How small can Au¹³⁺ be?

The gold ion Au¹³⁺ has 66 electrons and a fixed nucleus, with H = Σᵢ(−½∇ᵢ² − 79/rᵢ) + W (continuum, nonrelativistic, atomic units), where W sums 1/rᵢⱼ over 2145 pairs. What do bounds on energies prove about ⟨Σrᵢ⟩, ⟨Σrᵢ²⟩ and ⟨Σ1/rᵢ²⟩ in an exact ground state, of energy E?

Bounds are rounded outwards (lower ones down, upper ones up), as are the two percentages that pin ⟨Σ1/rᵢ²⟩. The gap and percentages come from the printed numbers.

The Hartree–Fock determinant [Kr] 4d¹⁰ 4f¹⁴ 5s² 5p⁴ ³P gives E ≤ −17813. So for an observable A and any number t, a lower bound L on H + tA gives, in the ground state, t⟨A⟩ ≥ L − E ≥ L + 17813. Smearing the 66 electrons to Gaussians of width s lowers their repulsion, and their difference from a screening charge (charges q shaped like exp(−r²/a²)) has a positive Coulomb energy. Dropping that square gives Onsager's inequality W ≥ Σᵢu(rᵢ) − D, with u(r) = maxₛ[Σq erf(r/√(a² + s²))/r − 1/(√(2π)s)] and D = ΣΣqq′/√(π(a² + a′²)). That leaves independent electrons, whose lowest levels we add up. At t = 0, (q, a) = (2.5, 0.022), (9.3, 0.072), (19.6, 0.19), (33.6, 0.47) gives D ≤ 6416.12 (the unrounded sum of self-energies near 113, 479, 807, 958 and cross terms near 348, 289, 201, 1012, 742, 1466). At a few radii, with one term for each Gaussian and the smeared electron's self-energy last, adding the terms as rounded:

r | best s | u(r) | screened charge 79 − ru
0.01 | 0.013 | 105 + 143 + 116 + 81 − 31 = 414 | 74.9
0.03 | 0.018 | 72 + 134 + 115 + 80 − 22 = 379 | 67.6
0.1 | 0.038 | 25.0 + 85.3 + 104.8 + 79.2 − 10.5 = 283.8 | 50.6
0.3 | 0.090 | 8.3 + 31.0 + 62.5 + 70.0 − 4.4 = 167.4 | 28.8
1 | 0.34 | 2.50 + 9.30 + 19.59 + 33.10 − 1.17 = 63.32 | 15.7

Lower bounds on the filled levels of −½∇² − 79/r + u are 1s² −2722.28, 2s² −467.53, 2p⁶ −451.64, 3s² −118.67, 3p⁶ −110.86, 3d¹⁰ −95.86, 4s² −33.73, 4p⁶ −30.25, 4d¹⁰ −23.70, 4f¹⁴ −14.78, 5s² −12.91, 5p⁴ −11.63, so E ≥ −11715.78 − 6416.12 ≥ −18132. That gap, 319 or 1.8% of the upper bound's size, gets divided by t, so t can't be small, while a large t distorts the atom.

The virial theorem puts the kinetic energy at T ≤ 18132. Hardy's inequality gives ⟨Σ1/rᵢ²⟩ ≤ 8T ≤ 145056. Filling oscillator shells, 2 × 1.5 + 6 × 2.5 + 12 × 3.5 + 20 × 4.5 + 26 × 5.5 = 293, gives ⟨Σrᵢ²⟩ ≥ 293²/2T ≥ 2.3. Filling hydrogenic ones gives ⟨Σ1/rᵢ⟩ ≤ 2√((2/2 + 8/8 + 18/18 + 32/32 + 6/50)T) ≤ 547, so ⟨Σrᵢ⟩ ≥ 66²/547 ≥ 7.9. Adding tA to the one-electron potential, and refitting the screening, gives, around the best t:

A | t | L | ⟨A⟩
Σ1/rᵢ² | −0.02 | −18853 | ≤ 52000
Σ1/rᵢ² | −0.05 | −20262 | ≤ 48980
Σ1/rᵢ² | −0.1 | −24889 | ≤ 70760
Σ1/rᵢ² | 0.03 | −17253 | ≥ 18666
Σ1/rᵢ² | 0.07 | −16327 | ≥ 21228
Σ1/rᵢ² | 0.15 | −14966 | ≥ 18980
Σrᵢ | 70 | −16662 | ≥ 16.4
Σrᵢ | 150 | −15191 | ≥ 17.4
Σrᵢ | 300 | −12754 | ≥ 16.8
Σrᵢ² | 70 | −17445 | ≥ 5.2
Σrᵢ² | 150 | −16852 | ≥ 6.4
Σrᵢ² | 300 | −15989 | ≥ 6.0

With the term 150r², (q, a) = (1.6, 0.018), (5.3, 0.049), (12.9, 0.12), (45.9, 0.31) gives D ≤ 7671.78 and, per electron, the lower bounds 1s² −2687.57, 2s² −436.03, 2p⁶ −419.68, 3s² −87.86, 3p⁶ −80.05, 3d¹⁰ −65.24, 4s² 6.50, 4p⁶ 9.88, 4d¹⁰ 15.87, 4f¹⁴ 22.79, 5s² 56.37, 5g⁴ 57.69, so H + tA ≥ −9180.16 − 7671.78 ≥ −16852. Hence ⟨Σrᵢ²⟩ ≥ (−16852 + 17813)/150 ≥ 6.4. Compared with t = 0, this filling has 4 more in 5g, with 4 fewer in 5p.

With the term 150r, (q, a) = (2, 0.02), (6.9, 0.058), (18.1, 0.15), (38.8, 0.33) gives D ≤ 7851.08 and, per electron, the lower bounds 1s² −2677.20, 2s² −418.30, 2p⁶ −403.20, 3s² −61.51, 3p⁶ −54.36, 3d¹⁰ −41.03, 4s² 39.85, 4p⁶ 42.99, 4d¹⁰ 48.50, 4f¹⁴ 54.84, 5s² 89.05, 5p⁴ 90.51, so H + tA ≥ −7339.14 − 7851.08 ≥ −15191. Hence ⟨Σrᵢ⟩ ≥ (−15191 + 17813)/150 ≥ 17.4.

The term −0.05/r² lowers the effective l of s states to √(¼ − 0.1) − ½ = −0.11. Then (q, a) = (2, 0.017), (7.4, 0.058), (19.3, 0.16), (36.3, 0.45) gives D ≤ 6566.58 and, per electron, the lower bounds 1s² −3542.54, 2s² −547.64, 2p⁶ −469.21, 3s² −135.66, 3p⁶ −114.01, 3d¹⁰ −96.52, 4s² −37.95, 4p⁶ −30.91, 4d¹⁰ −23.76, 4f¹⁴ −14.65, 5s² −13.89, 5p⁴ −11.77, so H + tA ≥ −13695.12 − 6566.58 ≥ −20262. Hence ⟨Σ1/rᵢ²⟩ ≤ (−20262 + 17813)/(−0.05) ≤ 48980.

For comparison, per electron in the determinant's (not canonical) orbitals:

subshell | ⟨1/r²⟩ | ⟨r⟩ | ⟨r²⟩
1s | 12338 | 0.0192 | 0.000491
2s | 1381 | 0.0806 | 0.00762
2p | 461 | 0.0682 | 0.00562
3s | 314 | 0.203 | 0.0471
3p | 105 | 0.194 | 0.0433
3d | 61.0 | 0.169 | 0.0334
4s | 79.3 | 0.447 | 0.225
4p | 26.2 | 0.451 | 0.230
4d | 14.2 | 0.458 | 0.241
4f | 7.99 | 0.473 | 0.265
5s | 18.6 | 0.951 | 1.00
5p | 6.06 | 0.998 | 1.11
sum over all 66 | 32703 | 24.6 | 15.1

So ⟨Σ1/rᵢ²⟩, of which 1s supplies 75%, is pinned between 64% and 150% of the determinant's value. The bound on ⟨Σrᵢ⟩ reaches 71% (from T alone, 32%), and that on ⟨Σrᵢ²⟩, of which 5p supplies 29%, reaches 42% (from T alone, 15%). Neither gets an upper bound, since for t < 0 the energy is unbounded below.